Weighted clusters for the spin-1/2 Heisenberg model on the simplex-decorated quartz net, J = (1, 1, 1, 1)

Spins 1/2 sit on the infinite quartz net with every site replaced by a fully connected group of sites, one for each of its bonds. Its 3D cell has twelve sites (A1 to A12), and A12(−1,−1,0) is A12 shifted by (−1,−1,0) cells. Each cell's 24 bonds form four symmetry classes:
class 1, J₁ = 1: A1–A3, A2–A9, A4–A7, A5–A11, A6–A10, A8–A12 (making dimers)
class 2, J₂ = 1: A1–A12, A2–A4, A3–A8, A5–A6, A7–A9, A10–A11 (making dimers)
class 3, J₃ = 1: A1–A8, A2–A7, A3–A12, A4–A9, A5–A10, A6–A11 (making dimers)
class 4, J₄ = 1: A1–A2, A3–A5, A4–A12(−1,−1,0), A6–A8(0,−1,0), A7–A10(−1,0,−1), A9–A11(0,0,−1) (making dimers)
H = Σ J Sᵢ·Sⱼ counts each bond once, with ħ = 1. Bound the ground-state energy per site, e.

Bounds are rounded outwards (lower ones down, upper ones up). Unless stated otherwise, gaps and percentages come from the printed numbers.

Let c₁, c₂, c₃, c₄ be the means of ⟨S·S⟩ over each class. Then e = 0.5 c₁ + 0.5 c₂ + 0.5 c₃ + 0.5 c₄. Adding angular momenta shows c₁ + c₂ + c₃ + c₄ ≥ −3/2 on a four-arm star (A1, A2, A3, A8, A12). Multiplying by 0.5 gives e ≥ −0.7500.

Any state bounds e from above. These repeat a unit along the given cell vectors, perhaps with commuting or disjoint gates on top, so that interval arithmetic can evaluate them on the infinite lattice.
optimized unit | repeated by | e ≤
twelve unentangled spins | (1,0,0) (0,1,0) (0,0,1) | −0.25 + 10⁻⁶
twelve spins with 24 commuting gates exp(−iθSᶻSᶻ), one a bond, in local axes | (1,0,0) (0,1,0) (0,0,1) | −0.4203
one 16-site and one 8-site cluster | (1,0,0) (0,1,0) (0,0,2) | −0.4032
one 16-site and one 8-site cluster joined by six 4-site gates | (1,0,0) (0,1,0) (0,0,2) | −0.4516

For Anderson's cluster bound, spread one cell's total couplings, 6 for c₁, 6 for c₂, 6 for c₃ and 6 for c₄, over the matching terms in a cluster, to make an operator W. Averaged over its symmetry copies, ⟨W⟩ = 12e in the ground state, so e ≥ λ/12 for its lowest eigenvalue λ. The weights can be tuned, and other terms added with weights that cancel over equivalent places, since neither changes that average. These are six of 50 clusters tried with tuned weights, each the best trade-off of bound and simplicity in its size range, except IV, picked as a weaker contrast:
I, a class-3 bond with its four neighbours: A1, A8, A3, A12, A2, A6(0,1,0)
II, a tetrahedron with its four neighbours: A1, A3, A8, A12, A2, A5, A6(0,1,0), A4(1,1,0)
III, A1 with its four neighbours and six further sites: A1, A3, A12, A8, A2, A9, A4, A7, A5, A4(1,1,0), A6(0,1,0)
IV, a class-3 bond with its four neighbours and six further sites: A1, A8, A3, A12, A2, A6(0,1,0), A9, A10(0,1,0), A4, A5(0,1,0), A7, A11(0,1,0)
V, a triangle with its four neighbours and six further sites: A1, A8, A12, A3, A4(1,1,0), A6(0,1,0), A2, A7(1,1,0), A2(1,1,0), A9(1,1,0), A10(0,1,0), A5(0,1,0), A11(0,1,0)
VI, a triangle with its four neighbours and seven further sites: A1, A8, A12, A3, A4(1,1,0), A6(0,1,0), A2, A7(1,1,0), A2(1,1,0), A9(1,1,0), A10(0,1,0), A5(0,1,0), A11(0,1,0), A9

The table has certified lower bounds on e, with the number of free weights in brackets. The gap is from a row's best bound to the best trial state's energy, relative to that energy's magnitude, 0.4516.
cluster | sites | bonds by class | equal weights | tuned weights | added pair terms | added four-site terms | gap | seconds
I | 6 | 2+2+2+2 | −0.5916 | −0.5350 (1) | none free | none free | 18% | <0.1
II | 8 | 2+2+2+4 | −0.5350 | none free | none free | none free | 18% | 0.1
III | 11 | 4+4+4+4 | −0.5581 | −0.5093 (12) | −0.5033 (30) | not run | 11% | 1
IV | 12 | 6+6+6+2 | −0.5810 | −0.5182 (7) | −0.5182 (13) | not run | 15% | 0.6
V | 13 | 6+6+6+3 | −0.5649 | −0.5057 (17) | −0.5034 (47) | not run | 11% | 19
VI | 14 | 7+6+6+3 | −0.5870 | −0.5057 (18) | −0.5034 (54) | not run | 11% | 36
On III, tuned weights close 46% of the gap from −0.5581 and added pair terms 5.6%. The 11 sites of III beat the 12 of IV by 0.0149.

Number the sites of III from 1 to 11. Each row's terms share its weight evenly.
for | terms | equal weight | mean in a ground state of that W | tuned weight
c₁ | 1–2 | 1.5 | −0.155 | 2.42
c₁ | 3–4 | 1.5 | −0.102 | 1.51
c₁ | 5–6 | 1.5 | −0.199 | 1.63
c₁ | 7–8 | 1.5 | −0.262 | 0.44
c₂ | 1–3 | 1.5 | −0.155 | 2.41
c₂ | 2–4 | 1.5 | −0.102 | 1.53
c₂ | 5–7 | 1.5 | −0.514 | 1.62
c₂ | 6–8 | 1.5 | −0.677 | 0.44
c₃ | 1–4 | 1.5 | −0.155 | 2.4
c₃ | 2–3 | 1.5 | −0.102 | 1.53
c₃ | 5–8 | 1.5 | 0.143 | 1.63
c₃ | 6–7 | 1.5 | 0.189 | 0.44
c₄ | 1–5 | 1.5 | −0.392 | 4.05
c₄ | 2–9 | 1.5 | −0.661 | 0.66
c₄ | 3–10 | 1.5 | −0.661 | 0.65
c₄ | 4–11 | 1.5 | −0.661 | 0.64
Equal weights let c₂ be −0.677 on 6–8 but −0.102 on the equivalent 2–4. Tuning gives these two terms the weights 0.44 and 1.5, and both means become −0.158 in a mixture of the tuned W's lowest states. For total Sᶻ = 1/2, 3/2, 5/2, 7/2, 9/2, W's lowest levels are −6.1135, −6.1135, −5.7110, −4.1789, −1.7245, and no other sector goes below the least of them. With these rounded weights, interval Cholesky factorization proves W ≥ −6.1135, so e ≥ −0.5095. The table's −0.5093 comes from a separate certificate, with the weights tuned to seven decimals.

That optimum still tells apart operators that the lattice makes equivalent. Added terms equalize the sets (a), (b) and (c) in turn, each the best of up to four tried, using three of the 18 further free weights.
set | added terms | mean just before its turn | weight
(a) | S·S on 5–11 | −0.092 | 0.3
(a) | S·S on 9–10 | −0.158 | −0.3
(b) | S·S on 5–9 | −0.086 | 0.3
(b) | S·S on 10–11 | −0.173 | −0.3
(c) | S·S on 5–10 | −0.099 | 0.3
(c) | S·S on 9–11 | −0.160 | −0.3
The 16 earlier weights are now 2.06, 1.74, 1.73, 0.47, 2.06, 1.74, 1.73, 0.47, 2.05, 1.75, 1.73, 0.47, 3.86, 0.72, 0.71, 0.71. With this rounding, W ≥ −6.0638, so e ≥ −0.5054, a gain of 0.0041. With unrounded weights, the three steps bring 43%, 35% and 22% of the gain. The table's −0.5033 comes from a separate certificate, with all 30 free weights tuned to seven decimals.

The best lower bound is the table's entry for III with added pair terms, whose certificate isn't printed. So −0.5033 ≤ e ≤ −0.4516, which is 0.2016 to 0.2533 below the unentangled state's −0.25. Diagonalizing 12 sites with periods (1,0,0) (0,1,0) (0,0,1) gives an uncertified −0.5135, which the lower bound rules out for the infinite lattice.
uncertified mean | optimum of cluster III | best trial state | difference × coefficient in e
c₁ | −0.1530 | −0.1209 | 0.0161
c₂ | −0.1531 | −0.1983 | −0.0226
c₃ | −0.1528 | −0.0434 | 0.0547
c₄ | −0.5476 | −0.5407 | 0.0035
The last column adds up to 0.0517, which is cluster III's gap.

Retuning cluster V, without added terms, at other values of J₂ gives these bounds, beside its uncertified means:
J₂ | e ≥ | c₁ | c₂ | c₃ | c₄
0.25 | −0.5530 | −0.38 | 0.21 | −0.40 | −0.38
0.5 | −0.5275 | −0.36 | 0.19 | −0.38 | −0.41
0.75 | −0.5061 | −0.31 | 0.14 | −0.33 | −0.47
1.25 | −0.5453 | −0.03 | −0.44 | −0.08 | −0.43
1.5 | −0.6138 | −0.004 | −0.62 | −0.02 | −0.27
2 | −0.7824 | −0.0003 | −0.70 | −0.001 | −0.16
Used as a trial state at another J₂, the original ground state has energy e + (0.5 c₂)(J₂ − 1), which can't be below that row's bound. Since e ≤ −0.4516, J₂ = 1.5 gives c₂ ≥ (−0.6138 + 0.4516)/0.25 ≥ −0.649.